Sharing out the kinetic energy in He₃H₂⁷⁺ as a piece of the body-centred cubic lattice

Nuclei 1–5, of charges 2, 2, 1, 1, 2, are fixed at (0,0,1), (0,0,3), (1,1,0), (1,1,2) and (2,2,3), in units of 0.6/√3. An electron in ℝ³, at distances r₁, …, r₅ from them, has H = −½Δ − 2/r₁ − 2/r₂ − 1/r₃ − 1/r₄ − 2/r₅ in atomic units. How well do fragments of fewer than 5 nuclei bound its ground energy E from below?

Bounds are rounded outwards (lower ones down, upper ones up). Gaps, and the percentages of them closed, come from the printed bounds.

The point group is Cs, and no two sites are equivalent. The distances are
site | to 1 | to 2 | to 3 | to 4 | to 5
1 | 0 | 0.693 | 0.6 | 0.6 | 1.2
2 | 0.693 | 0 | 1.15 | 0.6 | 0.980
3 | 0.6 | 1.15 | 0 | 0.693 | 1.15
4 | 0.6 | 0.6 | 0.693 | 0 | 0.6
5 | 1.2 | 0.980 | 1.15 | 0.6 | 0

If H is an average of Hamiltonians with charges on fewer sites, E is at least the average of their ground energies, since H's ground state is a trial state for each of these fragments. Single atoms do best with charge 8 each and the weights 1/4, 1/4, 1/8, 1/8 and 1/4, which gives E ≥ −32. For more sites, a search with linear programs picks weights, and charges in steps of 0.5. Beyond pairs it skips some sets of sites, favouring the most spread out. Pairs are certified in spheroidal coordinates, larger fragments by Birman–Schwinger.

With nearest-neighbour pairs:
−½Δ − 6/r₁ − 3/r₃ (sites 0.6 apart) ≥ −23.16, weight 1/3
−½Δ − 6/r₂ − 1.5/r₄ (sites 0.6 apart) ≥ −20.53, weight 1/3
−½Δ − 1.5/r₄ − 6/r₅ (sites 0.6 apart) ≥ −20.53, weight 1/3
The charges add up: (1/3)(6) = 2 on {1}; (1/3)(6) = 2 on {2}; (1/3)(3) = 1 on {3}; (1/3)(1.5) + (1/3)(1.5) = 1 on {4}; (1/3)(6) = 2 on {5}. So E ≥ −(1/3)(23.16) − (1/3)(20.53) − (1/3)(20.53) ≥ −21.41.

With all pairs:
−½Δ − 4/r₁ − 4/r₅ (sites 1.2 apart) ≥ −11.79, weight 1/2
−½Δ − 4/r₂ − 4/r₃ (sites 1.15 apart) ≥ −12.00, weight 1/4
−½Δ − 4/r₂ − 4/r₄ (sites 0.6 apart) ≥ −16.22, weight 1/4
The charges add up: (1/2)(4) = 2 on {1}; (1/4)(4) + (1/4)(4) = 2 on {2}; (1/4)(4) = 1 on {3}; (1/4)(4) = 1 on {4}; (1/2)(4) = 2 on {5}. So E ≥ −(1/2)(11.79) − (1/4)(12.00) − (1/4)(16.22) ≥ −12.95.

With triples:
−½Δ − 3/r₁ − 2/r₂ − 3/r₅ (sites 0.693, 1.2, 0.980 apart) ≥ −10.62, weight 1/2
−½Δ − 3/r₁ − 2/r₄ − 2.5/r₅ (sites 0.6, 1.2, 0.6 apart) ≥ −10.94, weight 1/6
−½Δ − 2.5/r₂ − 2.5/r₃ − 2/r₄ (sites 1.15, 0.6, 0.693 apart) ≥ −9.76, weight 1/36
−½Δ − 3/r₂ − 3/r₃ − 2/r₄ ≥ −11.63, weight 1/6
−½Δ − 3/r₂ − 3/r₃ − 2.5/r₄ ≥ −12.87, weight 1/9
−½Δ − 3.5/r₂ − 3.5/r₃ − 3/r₅ (sites 1.15, 0.980, 1.15 apart) ≥ −13.11, weight 1/36
The charges add up: (1/2)(3) + (1/6)(3) = 2 on {1}; (1/2)(2) + (1/36)(2.5) + (1/6)(3) + (1/9)(3) + (1/36)(3.5) = 2 on {2}; (1/36)(2.5) + (1/6)(3) + (1/9)(3) + (1/36)(3.5) = 1 on {3}; (1/6)(2) + (1/36)(2) + (1/6)(2) + (1/9)(2.5) = 1 on {4}; (1/2)(3) + (1/6)(2.5) + (1/36)(3) = 2 on {5}. So E ≥ −(1/2)(10.62) − (1/6)(10.94) − (1/36)(9.76) − (1/6)(11.63) − (1/9)(12.87) − (1/36)(13.11) ≥ −11.14.

With quadruples:
−½Δ − 2/r₁ − 2.5/r₂ − 2.5/r₃ − 3/r₅ (sites 0.693, 0.6, 1.2, 1.15, 0.980, 1.15 apart) ≥ −12.89, weight 1/5
−½Δ − 2/r₁ − 3/r₂ − 2.5/r₃ − 3/r₅ ≥ −13.85, weight 1/5
−½Δ − 2/r₁ − 1.5/r₂ − 1.5/r₄ − 1.5/r₅ (sites 0.693, 0.6, 1.2, 0.6, 0.980, 0.6 apart) ≥ −8.66, weight 2/5
−½Δ − 2/r₁ − 1.5/r₂ − 2/r₄ − 1/r₅ ≥ −9.21, weight 1/5
The charges add up: (1/5)(2) + (1/5)(2) + (2/5)(2) + (1/5)(2) = 2 on {1}; (1/5)(2.5) + (1/5)(3) + (2/5)(1.5) + (1/5)(1.5) = 2 on {2}; (1/5)(2.5) + (1/5)(2.5) = 1 on {3}; (2/5)(1.5) + (1/5)(2) = 1 on {4}; (1/5)(3) + (1/5)(3) + (2/5)(1.5) + (1/5)(1) = 2 on {5}. So E ≥ −(1/5)(12.89) − (1/5)(13.85) − (2/5)(8.66) − (1/5)(9.21) ≥ −10.66.

All 5 nuclei together, with 10 Sturmian shells each, give −10.481 ≤ E ≤ −10.465 in 1.8 s. Gaps are measured from −10.465.
fragments | site sets tried | lower | gap/(−E) | previous gap closed | added time
atoms | 5 | −32 | 206% | – | –
nearest-neighbour pairs | 4 | −21.41 | 105% | 49% | 0.5 s
all pairs | 10 | −12.95 | 24% | 77% | 0.6 s
triples | 7 | −11.14 | 6.5% | 73% | 20 s
quadruples | 4 | −10.66 | 1.9% | 71% | 26 s

By weight, the chosen pairs are 1.04 apart, against 0.827 over all 10 pairs. Searching again without one pair takes −12.95 to −14.06 for {1,5}, −13.74 for {2,3} and −13.21 for {2,4}. The pair bound lets each fragment choose its own state, with these uncertified moments:
state | ⟨−½Δ⟩ | ⟨1/r⟩ at 1 | ⟨1/r⟩ at 2 | ⟨1/r⟩ at 3 | ⟨1/r⟩ at 4 | ⟨1/r⟩ at 5
{1,5}, charges 4, 4 | 7.03 | 2.35 | – | – | – | 2.35
{2,3}, charges 4, 4 | 7.00 | – | 2.37 | 2.37 | – | –
{2,4}, charges 4, 4 | 8.56 | – | 3.10 | – | 3.10 | –
all 5 | 3.6 | 2.03 | 1.93 | 1.37 | 2.18 | 1.29
On average they pay 7.41 of kinetic energy for 20.4 of attraction, where the real state pays 3.6 for 14.1.